Closed-form bounds for a C₂₁H₁₅ radical with four hexagons in the Hubbard model

The molecule is C₂₁H₁₅, with the SMILES [CH2]C(C1=CC=CC=C1)=C1C=CC2=CC=CC3=CC=CC1=C32. Its 21 carbons, numbered in that order, have one π orbital each, and the 24 bonds are 1–2–…–8, 9–10–…–21, 2–9, 3–8, 9–20, 12–21 and 16–21. The Hamiltonian is H = −t Σ hᵢⱼ + U Σ nᵢ↑nᵢ↓, where hᵢⱼ = Σσ (c†ᵢσ cⱼσ + h.c.) hops along a bond. Here t = 1 and U = 2.4, so energies are in units of t.

We bracket E₀, the lowest energy of this finite lattice model with 21 π electrons, from the bond graph and its spectrum. Working figures are rounded, while bounds come from interval arithmetic.

Bounds are rounded outwards (lower ones down, upper ones up), and working figures to the nearest. Gaps and percentages come from the printed bounds, and a percentage after “at least” is rounded down.

The graph is bipartite, with the 11 atoms 1, 3, 5, 7, 9, 11, 13, 15, 17, 19 and 21 on one sublattice and 10 on the other, so by Lieb's theorem the ground state has spin 1/2. Its adjacency matrix A has one zero eigenvalue, and the others are ±x, where y = x² solves y¹⁰ − 24y⁹ + 242y⁸ − … + 252 = 0. So x = 2.5050, 2.2032, 1.8461, 1.7321, 1.4396, 1 (four times) and 0.6249. Dropping the repulsion gives E₀ ≥ −2Σx ≥ −28.702.

At half filling the repulsion equals 1.2Σ(nᵢ − 1)². Give each atom all of its repulsion and half of each hop. Its d neighbours act as one orbital with hopping √d/2, so that star's lowest energy is 0.6 − √(0.36 + d). With one of degree 1, 13 of degree 2 and seven of degree 3, E₀ ≥ −0.5662 − 13×0.9363 − 7×1.2331 = −21.3698.

Langer and Mattis's bound splits H − 12.6 by spin, into two copies of Tσ + 0.6Σsᵢ(nᵢσ − ½), where Tσ is one spin's hopping and sᵢ = 2nᵢ,−σ − 1 = ±1 is conserved. With s the diagonal matrix of those signs, each is at least −½tr√(A² + 0.36 − 0.6(As + sA)). Changing sign on one sublattice reverses only the last term, so by concavity it can be dropped:
E₀ ≥ 12.6 − tr√(A² + 0.36) ≈ 12.6 − 2(2.5759 + 2.2834 + 1.9412 + 1.8331 + 1.5596 + 4×1.1662 + 0.8663) − 0.6 = −19.4486, and the certified bound is E₀ ≥ −19.449.

For upper bounds, let the two spins fill the negative levels of −A with opposite staggered potentials ±Δ. At Δ = 0.4, with ω = √(x² + Δ²), each eigenvalue ±x contributes −x²/ω to the hopping energy and Δ/ω to the total staggered moment.

x | eigenvalues | ω | x²/ω | Δ/ω
2.5050 | 2 | 2.537 | 2.473 | 0.158
2.2032 | 2 | 2.239 | 2.168 | 0.179
1.8461 | 2 | 1.889 | 1.804 | 0.212
1.7321 | 2 | 1.778 | 1.687 | 0.225
1.4396 | 2 | 1.494 | 1.387 | 0.268
1.0000 | 8 | 1.077 | 0.929 | 0.371
0.6249 | 2 | 0.742 | 0.526 | 0.539
0.0000 | 1 | 0.400 | 0.000 | 1.000

The hopping energy is −27.522, and the moment per atom is m = 0.3395. Each atom's double occupancy is (1 − mᵢ²)/4, and uneven moments only lower the total, so this spin-density wave's repulsion is at most 12.6(1 − m²) ≈ 11.148, and E₀ ≤ −16.373. A self-consistent unrestricted determinant reaches −16.444, with |n↑ − n↓| = 0.67 (1), 0.42 (11, 13, 15), 0.41 (17), 0.40 (19), 0.38 (2, 10), 0.35 (9), 0.34 (14), 0.33 (18), 0.31 (4, 8), 0.29 (6), 0.27 (5, 7, 12, 20), 0.25 (3, 16) and 0.23 (21) on the atoms in brackets.

A product of singlets puts the six-electron ground state on the hexagons {3, 4, 5, 6, 7, 8} and {9, 10, 11, 12, 20, 21} (at most −4.9928 each) and the two-electron one on 1–2, 14–15, 16–17 and 18–19 (1.2 − √5.44 = −1.1324 each), and leaves one electron on atom 13. The other eight bonds average to zero, so E₀ ≤ −14.515.

With the unrestricted determinant, −19.449 ≤ E₀ ≤ −16.444, a gap of 18% of that state's binding energy from separate atoms. A matrix-product state of bond dimension 200 reaches −18.185, so at least 57% of that gap is on the upper side. Redoing the closed-form constructions at other U gives:

U | E₀ ≥ | ≤ spin-density wave | ≤ product of singlets | gap to the best of these
0.5 | −26.331 | −26.082 | −21.612 | 0.95%
1 | −24.210 | −23.470 | −19.448 | 3.2%
2 | −20.651 | −18.308 | −15.763 | 13%
4 | −15.611 | −11.028 | −10.651 | 42%
8 | −10.105 | −5.861 | −5.984 | 69%
16 | −5.686 | −2.982 | −3.105 | 83%